Confining the equilibrium size of ²Σu⁺ in three electrons on charges 1/2, 3/2, 3/2 and 1/2 (line)

Three electrons move in the continuum around fixed point charges: X(1), X(2), X(3) and X(4) lie on a line in that order, with spacing R. In atomic units Ĥ = h₁ + h₂ + h₃ + 1/r₁₂ + 1/r₁₃ + 1/r₂₃ + C/R, with h = −∇²/2 − (1/2)/r_X(1) − (3/2)/r_X(2) − (3/2)/r_X(3) − (1/2)/r_X(4). Here C/R is the centres' exact repulsion, so C is 2·(3/4)/1 + (9/4)/1 + 2·(3/4)/2 + (1/4)/3 ≈ 4.583. The point group is D∞h, of whose rotations about the z axis only multiples of 45° are used to sort the states. E(R) is the lowest level in ²Σu⁺ (transforming like z). Where is its minimum, with the shape held fixed?

Bounds are rounded outwards (lower ones down, upper ones up), C is rounded down in the bound for small R, and each chord's constant term comes from its rounded slope. Gaps and the percentage come from the printed numbers, and the gaps are rounded up.

At each size, h is replaced by certified lower bounds on its levels, and 1/r₁₂ by the smaller (Q r₁₂ Q)⁻¹ on a set Q of orbital pairs. That is Bazley's lower bound on E, and it also gives a ρ below the next level. A normalized ψ of K correlated Gaussians gives the upper bound λ, with residual r = (Ĥ − λ)ψ. For a shift c that makes Ĥ + c positive, (Ĥ − E)(Ĥ − ρ)/(Ĥ + c) ≥ 0. This weighted form of Temple's inequality puts E within the gap μ(ρ + c)/(ρ − λ) of λ, for a certified μ ≥ ⟨r|(Ĥ + c)⁻¹|r⟩, rounded up far enough to cover the rounding of λ. An uncertified scan with a small basis locates the well and guides the choice of sizes. At R = 2.2, where ρ = −2.244 and c = 10.017:

K | λ | weighted gap
16 | −2.698 | 0.0218·7.773/0.454 ≤ 0.374
32 | −2.706 | 0.00742·7.773/0.462 ≤ 0.125
64 | −2.7095 | 0.00217·7.773/0.4655 ≤ 0.0363
128 | −2.71031 | 0.000484·7.773/0.46631 ≤ 0.00807
256 | −2.71048 | 0.000106·7.773/0.46648 ≤ 0.00177

The well's lowest upper bound is U = −2.71048, at R = 2.2. Other sizes, each with its own c, can do with fewer Gaussians where they lie well above that:

R | Bazley | ρ | K | λ | weighted gap | best lower bound L | seconds
0.6 | −0.8734 | −0.489 | 16 | −0.764 | 0.0367·13.873/0.275 ≤ 1.852 | −0.8734 | 16
1.2 | −2.5631 | −2.036 | 128 | −2.4882 | 0.000657·8.645/0.4522 ≤ 0.0126 | −2.5008 | 76
1.67 | −2.7438 | −2.229 | 256 | −2.67926 | 0.000140·7.727/0.45026 ≤ 0.00241 | −2.68167 | 250
1.9 | −2.7649 | −2.247 | 256 | −2.70304 | 0.000118·7.741/0.45604 ≤ 0.00201 | −2.70505 | 260
2 | −2.7674 | −2.279 | 256 | −2.70758 | 0.000117·7.83/0.42858 ≤ 0.00214 | −2.70972 | 250
2.2 | −2.7675 | −2.244 | 256 | −2.71048 | 0.000106·7.773/0.46648 ≤ 0.00177 | −2.71225 | 270
2.45 | −2.7641 | −2.263 | 256 | −2.70728 | 9.67×10⁻⁵·7.667/0.44428 ≤ 0.00167 | −2.70895 | 250
2.6 | −2.7582 | −2.346 | 256 | −2.70343 | 8.70×10⁻⁵·7.692/0.35743 ≤ 0.00188 | −2.70531 | 250
2.9 | −2.7474 | −2.354 | 256 | −2.69378 | 6.76×10⁻⁵·7.866/0.33978 ≤ 0.00157 | −2.69535 | 240
3.4 | −2.7298 | −2.370 | 256 | −2.67656 | 4.87×10⁻⁵·7.782/0.30656 ≤ 0.00124 | −2.67780 | 250
4.3 | −2.6958 | −2.405 | 128 | −2.65095 | 0.000165·8.03/0.24595 ≤ 0.00539 | −2.65634 | 60
5.7 | −2.6756 | −2.437 | 128 | −2.62778 | 7.93×10⁻⁵·8.259/0.19078 ≤ 0.00344 | −2.63122 | 64
7.8 | −2.6628 | −2.403 | 128 | −2.61333 | 4.71×10⁻⁵·8.51/0.21033 ≤ 0.00191 | −2.61524 | 59
10.8 | −2.6519 | −2.424 | 64 | −2.6058 | 0.000215·8.652/0.1818 ≤ 0.0103 | −2.6161 | 31

Scaling lengths by R turns R²Ĥ into a kinetic energy plus R times a fixed potential, so R²E is concave and lies above its chords. Between sizes a and b, R²(E − U) is therefore at least its own chord less |U|(R − a)(b − R). Give each size with L > U the reach w = R√((L − U)/|U|), rounded down. By Cauchy–Schwarz, E stays above U between two sizes whose reaches add up to more than the step between them:

R | L − U | w | w + next w, against the step
0.6 | 1.83708 | 0.493 | 0.826 > 0.6
1.2 | 0.20968 | 0.333 | 0.505 > 0.47
1.67 | 0.02881 | 0.172 | 0.257 > 0.23
1.9 | 0.00543 | 0.085 | 0.1184 > 0.1
2 | 0.00076 | 0.0334 | —
2.2 | −0.00177 | no reach | —
2.45 | 0.00153 | 0.0582 | 0.1712 > 0.15
2.6 | 0.00517 | 0.113 | 0.329 > 0.3
2.9 | 0.01513 | 0.216 | 0.589 > 0.5
3.4 | 0.03268 | 0.373 | 0.98 > 0.9
4.3 | 0.05414 | 0.607 | 1.581 > 1.4
5.7 | 0.07926 | 0.974 | 2.434 > 2.1
7.8 | 0.09524 | 1.46 | 3.47 > 3
10.8 | 0.09438 | 2.01 | —

For small R, uniting the centres and dropping the electrons' repulsion (1s² 2s, charge 4) gives E ≥ −18 + 4.5833/R, which is at least 4.91 up to R = 0.2. Its reach there is 0.335, and 0.828 > 0.4 joins it to R = 0.6. Over R ≤ 10.8, then, E is lowest between R = 2 and 2.45 (±10%), which proves a local minimum. The chords there, rounded down to R²E ≥ 12.04522 − 11.44205R and 14.44471 − 12.53273R, keep E above −2.7173 and −2.7185, so that minimum is in [−2.7185, −2.71048]. Reaching R = 7.8 from there costs at least 0.09524. Bazley's bounds alone first exceed U at R = 1.2 and 4.3, going outwards.